Replacing the long-range repulsion in 2,3-naphthoquinodimethane by a short-range lower bound

The molecule is C₁₂H₁₀, with the SMILES C=C1C=C2C=CC=CC2=CC1=C. Its 12 carbons, numbered in that order, have one π orbital each, and the 13 bonds are 1–2–…–12, 2–11 and 4–9. The Hamiltonian is H = −Σ tᵢⱼhᵢⱼ + U Σ nᵢ↑nᵢ↓ + Σ Vᵢⱼ(nᵢ − 1)(nⱼ − 1), where hᵢⱼ = Σσ (c†ᵢσ cⱼσ + h.c.) hops along a bond. The hopping tᵢⱼ is 2.6 eV on 1–2, 3–4, 5–6, 7–8, 9–10 and 11–12, and 2.2 eV on the other bonds, with U = 8 eV. The geometry is idealized as flat, with bonds of 1.4 Å, regular rings and radial bonds from the rings. The last sum has each pair of atoms once. At r Å apart, Vᵢⱼ is the screened form U/(2√(1 + 0.6117r²)) rounded to 0.01 eV, which at the shortest distances gives 2.70 eV at 1.40 Å, 1.87 eV at 2.42 Å and 1.66 eV at 2.80 Å.

E₀ is the lowest energy of this finite Pariser–Parr–Pople model with 12 π electrons. How much of the repulsion can a short-range model keep, while staying below it as an operator?

Bounds are rounded outwards (lower ones down, upper ones up), and the uniform repulsion W is rounded down. Errors come from the printed numbers.

Up to one-body terms the repulsion is ½Σᵢⱼ Vᵢⱼnᵢnⱼ, with Vᵢᵢ = U. Its rows for inequivalent atoms are:
atom 1: 8.00, 2.70, 1.87, 1.31, 1.02, 0.82, 0.78, 0.89, 1.16, 1.31, 1.87, 1.66
atom 2: 2.70, 8.00, 2.70, 1.87, 1.31, 1.02, 0.98, 1.16, 1.66, 1.87, 2.70, 1.87
atom 3: 1.87, 2.70, 8.00, 2.70, 1.87, 1.31, 1.16, 1.31, 1.87, 1.66, 1.87, 1.31
atom 4: 1.31, 1.87, 2.70, 8.00, 2.70, 1.87, 1.66, 1.87, 2.70, 1.87, 1.66, 1.16
atom 5: 1.02, 1.31, 1.87, 2.70, 8.00, 2.70, 1.87, 1.66, 1.87, 1.31, 1.16, 0.89
atom 6: 0.82, 1.02, 1.31, 1.87, 2.70, 8.00, 2.70, 1.87, 1.66, 1.16, 0.98, 0.78

Put xᵢ = nᵢ − 1, so that Σxᵢ = 0; all eigenvalues below are on such neutral vectors. If V − W is positive semidefinite on them, dropping ½x·(V − W)x can only lower the energy. This is Onsager's argument, and it leaves the repulsion W and a one-body potential. The simpler model's ground state, tried in the full H, also gives an upper bound. A uniform on-site W can be as large as V's least eigenvalue, 4.572 eV, whose charge pattern is (0.10, −0.34, 0.29, −0.46, 0.23, −0.17, 0.17, −0.23, 0.46, −0.29, 0.34, −0.10). With W = 4.57 eV, the dropped term's mean in H's numerical ground state is spread over V's eigenvectors as follows.

eigenvalue v | ⟨x²⟩ along it | ½(v − 4.57)⟨x²⟩
4.572 | 0.6028 | 0.001
4.703 | 0.5415 | 0.036
4.945 | 0.5040 | 0.095
4.972 | 0.5165 | 0.104
5.123 | 0.4450 | 0.123
5.707 | 0.4385 | 0.249
5.759 | 0.2648 | 0.157
6.732 | 0.1679 | 0.181
7.484 | 0.1911 | 0.278
8.209 | 0.1240 | 0.226
11.219 | 0.0667 | 0.222

A small semidefinite program then chooses, for each of three ranges, a W that is positive semidefinite on neutral vectors and makes that mean nearly least, and V − W ⪰ 0 is checked exactly after rounding. The table has one entry of each symmetry class where some W isn't 0.

atom or pair | V | W on-site | W up to one bond | W up to two bonds
1 | 8.00 | 5.76 | 5.92 | 6.18
2 | 8.00 | 4.09 | 5.43 | 5.57
3 | 8.00 | 5.34 | 5.37 | 6.08
4 | 8.00 | 4.10 | 5.43 | 5.74
5 | 8.00 | 5.06 | 5.27 | 6.11
6 | 8.00 | 4.58 | 5.91 | 6.12
1–2 | 2.70 | 0 | 0.55 | 0.70
2–3 | 2.70 | 0 | 0.37 | 0.74
2–11 | 2.70 | 0 | 0.40 | 0.44
3–4 | 2.70 | 0 | 0.42 | 0.73
4–5 | 2.70 | 0 | 0.41 | 0.79
4–9 | 2.70 | 0 | 0.53 | 0.62
5–6 | 2.70 | 0 | 0.53 | 0.87
6–7 | 2.70 | 0 | 0.80 | 0.95
1–3 | 1.87 | 0 | 0 | 0.42
1–11 | 1.87 | 0 | 0 | 0.01
2–4 | 1.87 | 0 | 0 | 0.06
2–10 | 1.87 | 0 | 0 | 0.06
3–5 | 1.87 | 0 | 0 | 0.33
3–9 | 1.87 | 0 | 0 | 0.08
4–6 | 1.87 | 0 | 0 | 0.13
4–8 | 1.87 | 0 | 0 | 0.13
5–7 | 1.87 | 0 | 0 | 0.17

Each interacting model's energy is certified by Barta's inequality in Lieb's cone of spin-reflection-positive states, in about 4.0 s. The best determinant found, which breaks spin symmetry with |n↑ − n↓| up to 0.65, gives −22.055 eV, which is 2.300 eV above the last row's upper bound. Errors are measured from that bound, as shares of this correlation energy.

W | largest eigenvalue of V − W | dropped term's mean in H's state | Σ⟨nᵢ↑nᵢ↓⟩ in the simpler model | E₀ ≥ | E₀ ≤ | lower bound's error
none (Hartree) | 11.22 | 10.498 | 3.00 | −37.805 | −21.328 | 585%
uniform on-site | 6.65 | 1.672 | 2.11 | −26.154 | −24.215 | 78%
on-site | 6.47 | 1.298 | 2.05 | −25.747 | −24.251 | 61%
up to one bond | 4.63 | 0.634 | 2.00 | −25.017 | −24.327 | 29%
up to two bonds | 3.77 | 0.309 | 1.96 | −24.674 | −24.345 | 14%
all of V | 0.00 | 0.000 | 1.93 | −24.356 | −24.355 | –

Cutting V off in the fluctuations x, while keeping the one-body potential, isn't safe. Taking U alone or U and the bonds' Vᵢⱼ as W leaves least eigenvalues of −3.43 and −4.22 eV in V − W, and gives energies of about −19.990 and −24.213 eV, both above E₀.